Weighted cluster bounds for the Kondo–Hubbard model on the square lattice of staggered dimers at n = 1/3

Spin-½ electrons move on an infinite two-dimensional lattice with sites A and B in each cell. Each site i also has a localized spin ½, labelled i′. Each cell's bonds, with the far end's cell offset in brackets, are of three types:
  α (dimers): A–B, with t = 1
  β (between dimers): B–A(1,0), B–A(0,1), with t = 0.8
  γ (between dimers): B–A(1,1), with t = 0.8
Each site has four bonds.

  H = −Σ_bonds t T_ij + Σ_sites [U d_i + J_K S_i·S_i′],

with T_ij = Σ_σ (c†_iσ c_jσ + h.c.), n_i = n_i↑ + n_i↓, d_i = n_i↑ n_i↓ and S_i the spin at i. Here U = 2 and J_K = 2. There are n = 1/3 electrons per site, or 2/3 per cell, and e is the ground-state energy per site. How well do clusters of 2 to 6 sites, and stars, bound e from below?

Bounds are rounded outwards (lower ones down, upper ones up), and levels are rounded down unless marked “about”. Unless stated otherwise, gaps and percentages come from the printed numbers.

Single bonds. Sharing each site's terms equally among its bonds writes H − μ Σ n_i, with μ = −4.3, as a sum of two-site operators h.
  α, 1 per cell: h = −T_12 + 0.5(S_1·S_1′ + S_2·S_2′) + 0.5(d_1 + d_2) + 1.075(n_1 + n_2). With N = 0 to 4 electrons the lowest levels are 0, 0.95 − 0.25√21 ≥ −0.1957, 0.3049, 3.6 − 0.25√21 ≥ 2.4543 and 5.3.
  β, 2 per cell: h = −0.8 T_12 + 0.5(S_1·S_1′ + S_2·S_2′) + 0.5(d_1 + d_2) + 1.075(n_1 + n_2). The levels are 0, 0, 0.6676, 2.65 and 5.3.
  γ, 1 per cell: the same h as β.
A cell has ⟨Σ n_i⟩ = 2/3, so e ≥ [−0.1957 + 2 × (0) + 0 − 4.3 × 2/3]/2 ≥ −1.5312.

Stars. Give each site its own terms, with μ = −2, and half of each of its bonds. Its neighbours then enter through a single orbital 2, with hopping ½√(Σt²).
  Σt² = 1² + 3 × 0.8², so h = −√0.73 T_12 + 2 S_1·S_1′ + 2 d_1 + 2 n_1, with lowest levels 0, 0.25 − 0.05√317 ≥ −0.6403, −0.7107, 0.3703 and 6 for N = 0 to 4.
So e ≥ [2 × (−0.7107) − 2 × 2/3]/2 ≥ −1.3774.

Upper bounds come from trial states. Uncorrelated sites, filled at random so as to minimize just the on-site terms, have energy −0.5. A Fermi sea among frozen local spins (hardly any net spin) gives e ≤ −0.8621. Separate strips holding 3/4 of the bonds, in matrix-product states of bond dimension 120, give e ≤ −0.9517. A gap is the distance from a lower bound to −0.9517, relative to the energy −0.5 + 0.9517 = 0.4517 gained over the uncorrelated sites.

Anderson's clusters. Averaging a ground state over the lattice's symmetries keeps its energy and gives equivalent terms equal means. All sites are equivalent. So if a cluster operator h has the same total coefficient, for each type of term, as one cell of H − μ Σ n_i, then 2e − (2/3)μ = ⟨h⟩, which is at least the lowest level λ of h over all sectors of particle number and Sᶻ. Each bound has its own best μ, and a cluster's means refer to a mixture of the lowest states of h with the right density. Several clusters (I, II, …) may share h, and then their λ add. In equal sharing, each of them counts once for every symmetric copy that it has per cell. The table gives the lower bound on e when each total is shared equally, and when the shares are optimized. Sites are named by position, so B10 is site B of cell (1,0).
row | sites | shape | bonds | largest sector | equal weights | optimized | gap | seconds
(a) | A00 B00 A01; A00 B00 A11 | path; path | 1α 1β; 1α 1γ | 56 | −1.6500 | −1.4732 | 115% | 0.1
(b) | B00 A01 B01 A11 | 4-ring | 1α 2β 1γ | 346 | −1.3280 | −1.3249 | 83% | 0.1
(c) | A00 B00 A01 A11 | star | 1α 1β 1γ | 346 | −1.5165 | −1.3438 | 87% | 0.2
(d) | A00 B00 A01 B01 A11 | 4-ring, one dangling site | 2α 2β 1γ | 2252 | −1.3678 | −1.2719 | 71% | 3
(e) | A00 B00 A01 A10 A11 | star | 1α 2β 1γ | 2252 | −1.4673 | −1.2549 | 67% | 1
(f) | B00 A01 B01 A10 B10 A11 | two 4-rings | 2α 4β 1γ | 15184 | −1.2904 | −1.2497 | 66% | 42
With equal weights (d) and (e) each lose to some smaller cluster. Optimized, (d) with 5 sites beats every equal-weight row. At equal size, optimized (e) beats (d) despite having fewer bonds.

Number the sites as listed, from 1. Row (a) has bonds α 12, β 23 in I and α 12, γ 23 in II. Its optimized weights, at μ = −3.23, round to
  h on I = −0.67 T_12 − 1.6 T_23 + 0.62 S_1·S_1′ + 1.08 S_2·S_2′ + 0.97 S_3·S_3′ + 0.93 d_1 + 0.9 d_2 + 0.88 d_3 + 0.43 n_1 + 2.26 n_2 + 1.57 n_3.
  h on II = −0.33 T_12 − 0.8 T_23 + 0.31 S_1·S_1′ + 0.54 S_2·S_2′ + 0.48 S_3·S_3′ + 0.43 d_1 + 0.43 d_2 + 0.43 d_3 + 0.24 n_1 + 1.15 n_2 + 0.81 n_3.
With 0, 1, 2, … electrons the lowest levels are about 0.00, −0.547, −0.526, 0.50, 2.38, 6.11, 11.23 on I; 0.00, −0.246, −0.211, 0.31, 1.25, 3.13, 5.69 on II. The proved minima give e ≥ [−0.5471 − 0.2461 − 3.23 × 2/3]/2 ≥ −1.4733. A separate certificate, not shown, has less rounded coefficients, and its own minima over all particle numbers give −1.4732.

Row (b) has bonds α 23, β 12 34, γ 14. Its optimized weights, at μ = −2.87, round to
  h = −T_23 − 1.6(T_12 + T_34)/2 − 0.8 T_14 + 1.93(S_1·S_1′ + S_4·S_4′)/2 + 2.07(S_2·S_2′ + S_3·S_3′)/2 + 2.02(d_1 + d_4)/2 + 1.98(d_2 + d_3)/2 + 2.65(n_1 + n_4)/2 + 3.09(n_2 + n_3)/2.
The levels are about 0.00, −0.737, −0.736, 0.19, 1.42, 4.06, 6.98, 10.84, 15.48. The proved minimum gives e ≥ [−0.7368 − 2.87 × 2/3]/2 ≥ −1.3251. A separate certificate with less rounded coefficients gives −1.3249.

Row (e) has bonds α 12, β 23 24, γ 25. In its certificate, at μ = −2.63, h is the sum over rows of the coefficient times the average of the operators.
operators | equal share | mean at equal shares (uncertified) | optimized coefficient, rounded
S_i·S_i′, total 4:
  S_1·S_1′ | 1/5 | −0.10 | 0.66
  S_2·S_2′ | 1/5 | −0.18 | 1.96
  S_3·S_3′, S_4·S_4′ | 2/5 | −0.07 | 0.92
  S_5·S_5′ | 1/5 | −0.07 | 0.46
d_i, total 4:
  d_1 | 1/5 | 0.01 | 0.33
  d_2 | 1/5 | 0.11 | 2.11
  d_3, d_4 | 2/5 | 0.01 | 1.04
  d_5 | 1/5 | 0.01 | 0.52
n_i, total 5.26:
  n_1 | 1/5 | 0.30 | 0.71
  n_2 | 1/5 | 0.75 | 3.1
  n_3, n_4 | 2/5 | 0.21 | 0.97
  n_5 | 1/5 | 0.21 | 0.48
The terms that leave no choice add −T_12 − 1.6(T_23 + T_24)/2 − 0.8 T_25.
The levels are about 0.00, −0.756, −0.757, −0.62, −0.47, 0.25, 1.52, 2.85, 4.25, 7.36, 14.52. The proved minimum gives e ≥ [−0.7570 − 2.63 × 2/3]/2 ≥ −1.2552. A separate certificate with less rounded coefficients gives −1.2549. Equal weights let ⟨n_2⟩ exceed ⟨n_5⟩ by 0.54, and the optimum brings both to about 0.33.

Reweighting (e) gains 0.2124, or 41% of its gap at equal weights. By the unrounded bounds of separate runs, reweighting only n_i gives 82% of that gain, only d_i gives 45% and only S_i·S_i′ gives 5%. Reweighting all but n_i gives 48%, all but d_i gives 99% and all but S_i·S_i′ gives 87%.

The gap 0.3032 of (e) splits among the terms of H by the difference of their uncertified means:
term | coefficient per site | mean in the bound | in the best trial state | part of the gap
T_ij on α bonds | −0.5 | 0.6055 | 0.4785 | 0.0635
T_ij on β bonds | −0.8 | 0.5621 | 0.1989 | 0.2906
T_ij on γ bonds | −0.4 | 0.5620 | 0.4088 | 0.0613
S_i·S_i′ | 2 | −0.1484 | −0.1983 | −0.0998
d_i | 2 | 0.0096 | 0.0034 | −0.0124

Result: −1.2497 ≤ e ≤ −0.9517, a gap of 66%. The lower bound comes from row (f), by a separate certificate that is not shown. The best mean-field energy found, −0.8621, is too high by 0.0896 to 0.3876.